A local average in the repulsive lattice gas on the dual bow-tie lattice

The infinite dual bow-tie lattice has sites A, B and C in each cell (x,y). The bonds are A–B, A–B(1,0), A–C(0,−1), B–C, B–C(−1,0) and their translates, where a bare letter means cell 0. Each site holds n = 0 or 1 particles. The Boltzmann weight has a factor (1/2)^(nᵢnⱼ) for each bond. Bound ⟨nᵢ⟩ on site A, averaged over the lattice's symmetries, in any periodic Gibbs state.

Bounds are rounded outwards (lower ones down, upper ones up), and the gaps between them come from the printed numbers.

Averaging over lattice symmetries keeps a state Gibbs. In a Gibbs state any finite set of free sites has Boltzmann probabilities given its boundary (the Dobrushin–Lanford–Ruelle equations), but the boundary's distribution is unknown. So any quantity's average lies between its least and greatest conditional mean, and terms that average to zero by symmetry may be added to it first. The tables give these conditional means, with one boundary state for each distinct row of means, and in each ⟨X⟩ is the wanted average.

Let site 0 = A be free, with the boundary 1 = B, 2 = B(1,0), 3 = C(0,−1). Take X = n₀ and Y = n₃. By symmetry ⟨X⟩ = ⟨Y⟩.
boundary | odds 0:1 | X | Y | X − (1/11)(X − Y) | X − (1/7)(X − Y)
000 | 1:1 | 1/2 | 0 | 0.455 | 3/7
001 | 2:1 | 1/3 | 1 | 0.394 | 3/7
010 | 2:1 | 1/3 | 0 | 0.303 | 0.286
011 | 4:1 | 1/5 | 1 | 0.273 | 0.314
110 | 4:1 | 1/5 | 0 | 2/11 | 0.171
111 | 8:1 | 1/9 | 1 | 0.192 | 0.238
X − (1/11)(X − Y) is least at 110, so ⟨X⟩ ≥ 2/11. X − (1/7)(X − Y) is greatest at 000 and 001, so ⟨X⟩ ≤ 3/7.

Let sites 0 = A and 1 = B be free, with the boundary 2 = B(1,0), 3 = C(0,−1), 4 = A(−1,0), 5 = C, 6 = C(−1,0). Take X = n₀, Y = n₃, V = n₀n₁ and W = n₀n₂. By symmetry ⟨X⟩ = ⟨Y⟩ and ⟨V⟩ = ⟨W⟩.
boundary | odds 00:01:10:11 | X | Y | V | W | X − (2/15)(X − Y) − (5/12)(V − W) | X − (3/22)(X − Y) − (3/7)(V − W)
00000 | 2:2:2:1 | 3/7 | 0 | 1/7 | 0 | 131/420 | 0.309
00001 | 4:2:4:1 | 5/11 | 0 | 1/11 | 0 | 0.356 | 0.354
00011 | 8:2:8:1 | 9/19 | 0 | 1/19 | 0 | 0.389 | 0.387
00111 | 16:2:16:1 | 17/35 | 0 | 1/35 | 0 | 0.409 | 439/1078
01000 | 4:4:2:1 | 3/11 | 1 | 1/11 | 0 | 0.332 | 0.333
01001 | 8:4:4:1 | 5/17 | 1 | 1/17 | 0 | 0.364 | 0.365
01011 | 16:4:8:1 | 9/29 | 1 | 1/29 | 0 | 0.388 | 0.390
01111 | 32:4:16:1 | 17/53 | 1 | 1/53 | 0 | 0.403 | 0.405
10000 | 4:4:2:1 | 3/11 | 0 | 1/11 | 3/11 | 0.312 | 0.313
10001 | 8:4:4:1 | 5/17 | 0 | 1/17 | 5/17 | 0.353 | 0.355
10011 | 16:4:8:1 | 9/29 | 0 | 1/29 | 9/29 | 0.384 | 0.386
10111 | 32:4:16:1 | 17/53 | 0 | 1/53 | 17/53 | 0.404 | 0.406
11000 | 8:8:2:1 | 3/19 | 1 | 1/19 | 3/19 | 0.314 | 0.318
11001 | 16:8:4:1 | 5/29 | 1 | 1/29 | 5/29 | 0.340 | 0.344
11011 | 32:8:8:1 | 9/49 | 1 | 1/49 | 9/49 | 0.361 | 0.365
11111 | 64:8:16:1 | 17/89 | 1 | 1/89 | 17/89 | 0.374 | 0.378
X − (2/15)(X − Y) − (5/12)(V − W) is least at 00000, so ⟨X⟩ ≥ 131/420. X − (3/22)(X − Y) − (3/7)(V − W) is greatest at 00111, so ⟨X⟩ ≤ 439/1078.

Let sites 0 = A, 1 = B and 2 = C be free, with the boundary 3 = B(1,0), 4 = C(0,−1), 5 = A(−1,0), 6 = C(−1,0), 7 = A(0,1). Take X = (n₀ + n₂)/2, Y = (n₄ + n₇)/2, V = (n₀n₃ + n₂n₃)/2 and W = (n₁n₅ + n₁n₆)/2. By symmetry ⟨X⟩ = ⟨Y⟩ and ⟨V⟩ = ⟨W⟩.
boundary | odds 000:001:010:011:100:101:110:111 | X | Y | V | W | X − (6/35)(X − Y) + (21/43)(V − W) | X − (4/29)(X − Y) + (5/18)(V − W)
00000 | 4:4:4:2:4:4:2:1 | 11/25 | 0 | 0 | 0 | 0.365 | 11/29
00001 | 8:4:8:2:8:4:4:1 | 14/39 | 1/2 | 0 | 0 | 0.383 | 0.378
00010 | 8:8:4:2:8:8:2:1 | 19/41 | 0 | 0 | 9/82 | 0.33037 | 0.369
00011 | 16:8:8:2:16:8:4:1 | 8/21 | 1/2 | 0 | 5/42 | 0.343 | 0.364
00110 | 16:16:4:2:16:16:2:1 | 35/73 | 0 | 0 | 9/73 | 0.337 | 0.379
00111 | 32:16:8:2:32:16:4:1 | 44/111 | 1/2 | 0 | 5/37 | 0.348 | 0.373
01001 | 16:8:16:4:8:4:4:1 | 17/61 | 1 | 0 | 0 | 0.402 | 0.378
01011 | 32:16:16:4:16:8:4:1 | 29/97 | 1 | 0 | 25/194 | 0.356 | 0.360
01111 | 64:32:16:4:32:16:4:1 | 53/169 | 1 | 0 | 25/169 | 0.359 | 0.367
10000 | 16:8:16:4:8:4:4:1 | 17/61 | 0 | 17/61 | 0 | 0.367 | 0.318
10001 | 32:8:32:4:16:4:8:1 | 23/105 | 1/2 | 23/105 | 0 | 0.374 | 0.319
10010 | 32:16:16:4:16:8:4:1 | 29/97 | 0 | 29/97 | 25/194 | 0.331 | 0.305
10011 | 64:16:32:4:32:8:8:1 | 13/55 | 1/2 | 13/55 | 3/22 | 0.3304 | 0.301
10110 | 64:32:16:4:32:16:4:1 | 53/169 | 0 | 53/169 | 25/169 | 0.341 | 0.316
10111 | 128:32:32:4:64:16:8:1 | 71/285 | 1/2 | 71/285 | 3/19 | 0.337 | 0.309
11001 | 64:16:64:8:16:4:8:1 | 29/181 | 1 | 29/181 | 0 | 0.382 | 0.321
11011 | 128:32:64:8:32:8:8:1 | 49/281 | 1 | 49/281 | 81/562 | 0.331 | 0.297
11111 | 256:64:64:8:64:16:8:1 | 89/481 | 1 | 89/481 | 81/481 | 0.333 | 0.302
X − (6/35)(X − Y) + (21/43)(V − W) is least at 00010, so ⟨X⟩ ≥ 0.3303. X − (4/29)(X − Y) + (5/18)(V − W) is greatest at 00000, so ⟨X⟩ ≤ 11/29.

Using every such identity gives a linear program for the boundary states' probabilities. Each row below adds one set of free sites, which replaces any that it contains. Gaps are relative to |⟨nᵢ⟩|, which is 0.354 at the last row's midpoint.
region added | unknowns | ⟨nᵢ⟩ ≥ | ⟨nᵢ⟩ ≤ | gap | time
each single site | 13 | 0.347 | 0.369 | 6.2% | 0.01 s
C(0,−1), A | 14 | 0.3503 | 0.3596 | 2.6% | <0.01 s
A, B | 39 | 0.3526 | 0.3559 | 0.93% | 0.02 s
A, B, C | 27 | 0.3528 | 0.3557 | 0.82% | 0.01 s
A, A(1,0), B(1,0) | 63 | 0.3528 | 0.3553 | 0.71% | 0.02 s
A, B, C, A(0,1) | 100 | 0.35405 | 0.35471 | 0.19% | 0.04 s
A, C, A(1,0), B(1,0), C(1,0) | 88 | 0.35411 | 0.35469 | 0.16% | 0.04 s
A, C, A(1,0), B(1,0), C(1,0), A(0,1) | 128 | 0.35423 | 0.35451 | 0.079% | 0.09 s
A, C, A(1,0), B(1,0), C(1,0), A(0,1), A(1,1) | 72 | 0.35424 | 0.35451 | 0.076% | 0.07 s
C(0,−1), A, C, A(1,0), B(1,0), C(1,0), A(0,1), A(1,1) | 256 | 0.35427 | 0.35450 | 0.065% | 0.9 s

In row 9, the range is [0.2294, 0.4334] from one region and its own symmetries alone, [0.3529, 0.3556] with identities between single sites and [0.3542, 0.3546] with those between pairs. With the weight (1/2)^(nᵢnⱼ) changed to w^(nᵢnⱼ), row 9 gives [0.2985, 0.3011] at w = 1/5, [0.3215, 0.3226] at w = 1/3, [0.3938, 0.3939] at w = 2/3 and [0.4316, 0.4318] at w = 4/5.